Two-electron density-matrix bounds for H₂BBH with B1–B2 at 2.3 Å, (7e, 9o)

The model geometry is planar C2v, with these bond lengths in Å: B1–B2 1.58; B1–H1 1.19; B2–H2, B2–H3 1.21. Angles: B2–B1–H1 180°, H2–B2–B1 121°. From there B1–B2 is set to 2.3 Å, the pieces moving rigidly. H is the Coulomb Hamiltonian of 7 electrons in the 9 natural orbitals of a ²B₁ CASSCF/def2-SVP solution, with 3 inner orbitals (3 a₁) kept full. This finite model is defined by its integrals in double precision, and its lower bounds say nothing about the continuum.

Orbitals (C2v labels; main atomic weights; outer means beyond the valence shells):
1 (a₁): σ(B2–H2, B2–H3); H2/H3 1s 49%, B2 2s 42%
2 (b₂): σ(B2–H2, B2–H3); B2 2p 50%, H2/H3 1s 49%
3 (a₁): σ(B1–B2); B2 2p 33%, B1 2s 31%, B1 2p 28%
4 (b₁): π(B1–B2); B1 2p 82%, B2 2p 17%
5 (a₁): σ*(B1–B2); B2 2p 37%, B1 2s 25%, B2 2s 21%
6 (b₁): π*(B1–B2); B2 2p 79%, B1 2p 18%
7 (b₂): σ*(B2–H2, B2–H3); H2/H3 1s 47%, B2 2p 41%
8 (a₁): σ*(B2–H2, B2–H3); H2/H3 1s 48%, B2 2s 28%
9 (b₂): partly outer

The determinant Φ with occupations |222100000⟩ and unpaired spins up lies at −50.8784 hartree. E is H's lowest doublet eigenvalue, in millihartree (mEh) from there, and −E will be called the correlation energy. How closely does each positivity condition bound E, and what does it forbid?

Energy bounds are rounded outwards (lower ones down, upper ones up). The gaps and percentages that follow come from the printed numbers, and are rounded down where marked ≥.

⟨H⟩ is linear in the one- and two-electron density matrices (the moments), so its minimum under conditions that every state obeys is a lower bound, here certified in interval arithmetic. The minimizing moments are called the optimum. With annihilators a, occupations n = a†a and their total N, ⟨B†B⟩ ≥ 0 for any linear combination B of monomials aa (D), a†a† (Q) or a†a (G). For aaa (T1) or a†aa (T2), the three-electron terms cancel in ⟨B†B + BB†⟩ ≥ 0. With S_z = S = 1/2, the sum rules are ⟨X(N↑ − 4)⟩ = ⟨X(N↓ − 3)⟩ = ⟨XS₊⟩ = 0 for X = 1 or a†a. They fix 6 ↑↑, 12 ↑↓ and 3 ↓↓ electron pairs, and 10, 30 and 15 hole pairs. The 1,367 distinct moments fill blocks of these sizes.
operators | A₁ | A₂ | B₁ | B₂
D, Q, ΔS_z = 0 | 29 | 12 | 16 | 24
D, Q, ΔS_z = ±1 | 10 | 6 | 8 | 12
G, ΔS_z = 0 | 58 | 24 | 32 | 48
G, ΔS_z = ±1 | 29 | 12 | 16 | 24
T1, ΔS_z = ±1/2 | 92 | 72 | 70 | 90
T1, ΔS_z = ±3/2 | 20 | 24 | 18 | 22
T2, ΔS_z = ±1/2 | 312 | 216 | 228 | 297
T2, ΔS_z = ±3/2 | 92 | 72 | 70 | 90

H couples Φ by V = 100 mEh to a function with occupations |221011000⟩ that lies Δ = 669 above it, so those two alone reach about Δ/2 − √(V² + Δ²/4) = −15. Full CI (1,496 ²B₁ functions) gives a state Ψ with the leading weights |222100000⟩ 0.919, |221011000⟩ 0.019, |220120000⟩ 0.018, |221110000⟩ 0.0099, |112100110⟩ 0.0049, |202100200⟩ 0.0030 and occupations 1.978, 1.975, 1.913, 0.979, 0.075, 0.029, 0.020, 0.019, 0.011. Ψ proves E ≤ −77.978 and is numerically exact, so a lower bound's gap to that is its own slack. Among cheaper upper bounds, CISD (118 functions) gives −73.1, CISDT (458 functions) gives −75.3 and CISDTQ (995 functions) gives −77.861, with excitations counted by orbital occupations.

In the ladder, Pauli caps each spin orbital at one electron. An eigenvalue is the least value of a condition's mean square over B with coefficients of norm 1, and the last column has those below −10⁻⁵ of the next two conditions, at each optimum.
conditions | E ≥ | gap | gap over −E | seconds | eigenvalues
D | −2304 | 2226.022 | 2855% | 0.9 | Q −2.4, G −8.7
D+Pauli | −1758 | 1680.022 | 2154% | 1 | Q −1.0, G −3.7
DQ | −503 | 425.022 | 545% | 1.0 | G −1.5, T1 −0.44
DG | −98.2 | 20.222 | 26% | 1.3 | Q −0.020, T1 −0.022
DQG | −94.59 | 16.612 | 21% | 1.3 | T1 −0.011, T2 −0.019
DQG+T1 | −85.41 | 7.432 | 9.5% | 2.4 | T2 −0.0051
DQG+T2 | −78.457 | 0.479 | 0.61% | 18 | T1 −0.00012
DQG+T1+T2 | −78.433 | 0.455 | 0.58% | 21 | –

D alone lets orbital 1 [σ(B2–H2, B2–H3)] hold 3.28 electrons, and Pauli closes 25% of the D gap.

The D+Pauli optimum violates Q, for example on orbitals 1, 2 [σ(B2–H2, B2–H3)]. For B = a†₁↑a†₂↑, B†B = (1−n₁↑)(1−n₂↑) = 1 − n₁↑ − n₂↑ + n₁↑n₂↑ has the rounded mean 0.000 in Ψ, but −0.811 in that optimum. In all, Q closes 75% of the D+Pauli gap. Imposing this inequality alone gives E ≥ −1709, or 3.9% of the gain from Q. All of Q on these 2 orbitals gives E ≥ −1222, or 43% of that gain.

The DQ optimum violates G, for example on orbitals 1 [σ(B2–H2, B2–H3)] and 3 [σ(B1–B2)]. For B = a†₁↓a₃↑, B†B = (1−n₁↓)n₃↑ = n₃↑ − n₁↓n₃↑ has the mean 0.010 in Ψ, but −0.398 in that optimum. In all, G closes 96% of the DQ gap. Imposing this inequality alone gains next to nothing. All of G on these 2 orbitals gives E ≥ −496, or 1.7% of the gain from G.

The DG optimum violates Q, for example on orbitals 1 [σ(B2–H2, B2–H3)], 3 [σ(B1–B2)], 5 [σ*(B1–B2)] and 6 [π*(B1–B2)]. Take B₁ = a†₆↑a†₆↓, B₂ = a†₅↑a†₅↓, B₃ = a†₃↑a†₃↓ and B₄ = a†₁↑a†₁↓.
rounded mean of | Ψ | DG
B₁†B₁ = (1−n₆↑)(1−n₆↓) = 1 − n₆↑ − n₆↓ + n₆↑n₆↓ | 0.9737 | 0.9631
B₂†B₂ = (1−n₅↑)(1−n₅↓) = 1 − n₅↑ − n₅↓ + n₅↑n₅↓ | 0.9454 | 0.9418
B₃†B₃ = (1−n₃↑)(1−n₃↓) = 1 − n₃↑ − n₃↓ + n₃↑n₃↓ | 0.0268 | 0.0258
B₄†B₄ = (1−n₁↑)(1−n₁↓) = 1 − n₁↑ − n₁↓ + n₁↑n₁↓ | 0.0052 | 0.0131
B₁†B₂ = a₆↓a₆↑a†₅↑a†₅↓ = a†₅↑a†₅↓a₆↓a₆↑ | 0.0037 | 0.0090
B₁†B₃ = a₆↓a₆↑a†₃↑a†₃↓ = a†₃↑a†₃↓a₆↓a₆↑ | −0.0199 | −0.0355
B₁†B₄ = a₆↓a₆↑a†₁↑a†₁↓ = a†₁↑a†₁↓a₆↓a₆↑ | −0.0363 | −0.0841
B₂†B₃ = a₅↓a₅↑a†₃↑a†₃↓ = a†₃↑a†₃↓a₅↓a₅↑ | −0.1323 | −0.1370
B₂†B₄ = a₅↓a₅↑a†₁↑a†₁↓ = a†₁↑a†₁↓a₅↓a₅↑ | −0.0140 | −0.0313
B₃†B₄ = a₃↓a₃↑a†₁↑a†₁↓ = a†₁↑a†₁↓a₃↓a₃↑ | 0.0026 | 0.0005
For B = B₁ + B₂ + 7B₃ + 7B₄, the last column gives ⟨B†B⟩ = 0.9631 + 0.9418 + 49×0.0258 + 49×0.0131 + 2×0.0090 − 14×0.0355 − 14×0.0841 − 14×0.1370 − 14×0.0313 + 98×0.0005 = −0.1526, against 0.9143 in Ψ. In all, Q closes 18% of the DG gap. Imposing this 4×4 block alone gains next to nothing. All of Q on these 4 orbitals gains next to nothing.

The DQG optimum violates T1, for example on orbitals 3 [σ(B1–B2)], 5 [σ*(B1–B2)], 7 [σ*(B2–H2, B2–H3)] and 9 [partly outer]. Take B₁ = a₉↑a₅↑a₃↑ and B₂ = a₇↑a₅↑a₃↑ (braces are anticommutators).
rounded mean of | Ψ | DQG
{B₁†, B₁} = n₃↑n₅↑n₉↑ + (1−n₃↑)(1−n₅↑)(1−n₉↑) = 1 − n₃↑ − n₅↑ − n₉↑ + n₃↑n₅↑ + n₃↑n₉↑ + n₅↑n₉↑ | 0.0039 | 0.0008
{B₂†, B₂} = n₃↑n₅↑n₇↑ + (1−n₃↑)(1−n₅↑)(1−n₇↑) | 0.0055 | −0.0008
{B₁†, B₂} = [n₃↑n₅↑ − (1−n₃↑)(1−n₅↑)]a†₉↑a₇↑ = −(1 − n₃↑ − n₅↑)a†₉↑a₇↑ | −0.0025 | −0.0025
The last column's −0.0008 for B₂ is already impossible, and the cross term makes it worse. For B = B₁ + B₂, ⟨B†B + BB†⟩ = 0.0008 − 0.0008 − 2×0.0025 = −0.0050, against 0.0044 in Ψ. In all, T1 closes 55% of the DQG gap. Imposing this 2×2 block alone gives E ≥ −94.54, or 0.5% of the gain from T1. All of T1 on these 4 orbitals gives E ≥ −94.38, or 2.3% of that gain.

The DQG optimum violates T2, for example on orbitals 4 [π(B1–B2)] and 8 [σ*(B2–H2, B2–H3)]. For B = a†₈↓a₈↑a₄↑, {B†, B} = n₄↑n₈↑(1−n₈↓) + (1−n₄↑)(1−n₈↑)n₈↓ = n₈↓ + n₄↑n₈↑ − n₄↑n₈↓ − n₈↑n₈↓ has the mean 0.005 in Ψ, but −0.003 in that optimum. In all, T2 closes 97% of the DQG gap. Imposing this inequality alone gains next to nothing. All of T2 on these 2 orbitals gains next to nothing.

The DQG+T1 optimum violates T2, for example on orbitals 1, 2 [σ(B2–H2, B2–H3)] and 9 [partly outer]. Take B₁ = a†₁↑a₂↓a₁↓ and B₂ = a†₉↑a₉↓a₂↓.
rounded mean of | Ψ | DQG+T1
{B₁†, B₁} = (1−n₁↑)n₁↓n₂↓ + n₁↑(1−n₁↓)(1−n₂↓) = n₁↑ − n₁↑n₁↓ − n₁↑n₂↓ + n₁↓n₂↓ | 0.0020 | 0.0002
{B₂†, B₂} = n₂↓(1−n₉↑)n₉↓ + (1−n₂↓)n₉↑(1−n₉↓) | 0.0015 | −0.0002
{B₁†, B₂} = −[n₂↓ + (1−n₂↓)]a†₁↓a†₉↑a₉↓a₁↑ = −a†₁↓a†₉↑a₉↓a₁↑ | −0.0002 | −0.0008
The last column's −0.0002 for B₂ is already impossible, and the cross term makes it worse. For B = B₁ + B₂, ⟨B†B + BB†⟩ = 0.0002 − 0.0002 − 2×0.0008 = −0.0016, against 0.0031 in Ψ. In all, T2 closes 94% of the DQG+T1 gap. Imposing this 2×2 block alone gains next to nothing. All of T2 on these 3 orbitals gives E ≥ −85.39, or 0.3% of the gain from T2.

The optima's moments, here and above, are uncertified. In this selection, n with no arrow counts both spins, and S is an orbital's spin.
rounded mean of | Ψ | DQG+T1+T2 | DQG+T1 | DQG | DQ
n₁ | 1.978 | 1.978 | 1.974 | 1.968 | 1.475
n₂ | 1.975 | 1.974 | 1.966 | 1.964 | 1.291
n₃ | 1.913 | 1.912 | 1.903 | 1.896 | 1.102
n₄ | 0.979 | 0.979 | 0.977 | 0.975 | 0.963
n₅ | 0.075 | 0.076 | 0.080 | 0.080 | 0.520
n₆ | 0.029 | 0.030 | 0.039 | 0.043 | 0.541
n₇ | 0.020 | 0.021 | 0.024 | 0.029 | 0.383
n₈ | 0.019 | 0.019 | 0.021 | 0.026 | 0.357
n₉ | 0.011 | 0.012 | 0.015 | 0.019 | 0.369
a†₅↑a†₅↓a₃↓a₃↑ | −0.132 | −0.133 | −0.137 | −0.136 | −0.053
a†₇↑a†₇↓a₂↓a₂↑ | −0.057 | −0.057 | −0.065 | −0.068 | −0.170
a†₈↑a†₈↓a₁↓a₁↑ | −0.048 | −0.048 | −0.056 | −0.064 | −0.063
S₃·S₅ | −0.010 | −0.010 | −0.011 | −0.013 | −0.010
S₅·S₆ | −0.007 | −0.007 | −0.007 | −0.007 | −0.041

So −78.433 ≤ E ≤ −77.978. CISD provably holds at least 73.1/94.59 ≥ 77.2% of the correlation energy by DQG, and 73.1/78.433 ≥ 93.2% by DQG+T1+T2.